Quantum Max Cut on a fan of 6 triangles, with weights

On 8 qubits, hᵢⱼ = (1 − SWAPᵢⱼ)/2 projects on a singlet. Bound the top eigenvalue λ of Σ w hᵢⱼ over the 13 edges:
w = 3 on 1–2, 3–4, 4–5, 6–7
w = 2 on 3–8, 4–8, 5–8
w = 1 on 1–8, 2–3, 2–8, 5–6, 6–8, 7–8

Bounds are rounded outwards (lower ones down, upper ones up). Percentages come from the printed bounds, and the share of λ that the matching achieves is rounded down.

Any state's score bounds λ from below. A maximum cut, {1,3,5,7} | {2,4,6,8}, misses 2–8, 4–8, 6–8, and scores 20/2 as a product state. Singlets on the matching 1–2, 3–8, 4–5, 6–7 leave 1/4 on the other edges, and score 11 + 13/4 = 14.25.

From above, a star of d edges has Σh ≤ (d+1)/2, so the positive parts of 2⟨h⟩ − 1 form a fractional matching. Its dual, yᵢ + yⱼ ≥ w with y = 3 on {1,6}, 2 on {4} and 1 on {3,5,8} (0 elsewhere), gives λ ≤ (24 + 11)/2 = 17.5.

Squares of Hermitian operators are nonnegative, and expand by h² = h and {hᵢⱼ, hᵢₖ} = (hᵢⱼ + hᵢₖ − hⱼₖ)/2. Images are under (1 7)(2 6)(3 5).
  (9 − 8h₁₂ − 2h₂₃)² = 81 − 72h₁₂ − 24h₂₃ − 8h₁₃, weight 7, 2 images
  (8 − h₂₃ − 5(h₃₄ + h₃₈))² = 64 − 10h₂₃ − 40(h₃₄ + h₃₈) − 2.5(h₂₄ + h₂₈) − 12.5h₄₈, weight 10, 2 images
  (6 − 4(h₃₄ + h₄₅) − 3h₄₈)² = 36 − 18(h₃₄ + h₄₅) − 15h₄₈ − 8h₃₅ − 6(h₃₈ + h₅₈), weight 22
  (3 − 2(h₁₂ + h₁₈ + h₂₈))² = 9 − 6(h₁₂ + h₁₈ + h₂₈), weight 44, 2 images
The weighted sum is ≥ 0, with constant 2×7×81 + 2×10×64 + 22×36 + 2×44×9 = 3998. Dropping non-edges, each coefficient of −h should reach 266w:
  1–2, 6–7: 7×72 + 44×6 = 768, short by 30 each
  1–8, 7–8: 44×6 = 264, short by 2 each
  2–3, 5–6: 7×24 + 10×10 = 268
  2–8, 6–8: 10×2.5 + 44×6 = 289
  3–4, 4–5: 10×40 + 22×18 = 796, short by 2 each
  3–8, 5–8: 10×40 + 22×6 = 532
  4–8: 2×10×12.5 + 22×15 = 580
Since h ≤ 1, λ ≤ (3998 + 68)/266 < 15.2858.

Diagonalization certifies 15.07848 ≤ λ ≤ 15.07849. Measured from the lower end, the stars are 16% off and these squares 1.4%. At level k of a hierarchy, a semidefinite program finds the best sum of squares of degree-k polynomials in Paulis or swaps:
  Pauli level 1 (16 moments): λ ≤ 18.0001, 19% off
  swap level 1 (127 moments): λ ≤ 15.0806, 0.014% off
  Pauli level 2 (127 moments): λ ≤ 15.07850, <0.001% off
  swap level 1 plus products of two edges (290 moments, 0.2 s): λ ≤ 15.07849, <0.001% off

Total spin 4 scores 0. For each lower total spin S, the top eigenvalue, and its bound from swap level 1 with ⟨hS²⟩ = S(S+1)⟨h⟩ imposed:
  S = 3, irrep [7,1], dimension 8 − 1 = 7: x/2 ≈ 5.848, where x⁴ − 33x³ + 380x² − 1734x + 2384 = 0; bound 5.850
  S = 2, irrep [6,2], dimension 28 − 8 = 20: 9.571; bound 10.063
  S = 1, irrep [5,3], dimension 56 − 28 = 28: 13.116; bound 13.428
  S = 0, irrep [4,4], dimension 70 − 56 = 14: 15.078; bound 15.079
Only S = 0 has a bound reaching λ.

By the printed squares alone, the matching achieves 14.25/15.2858 ≥ 93.2% of λ.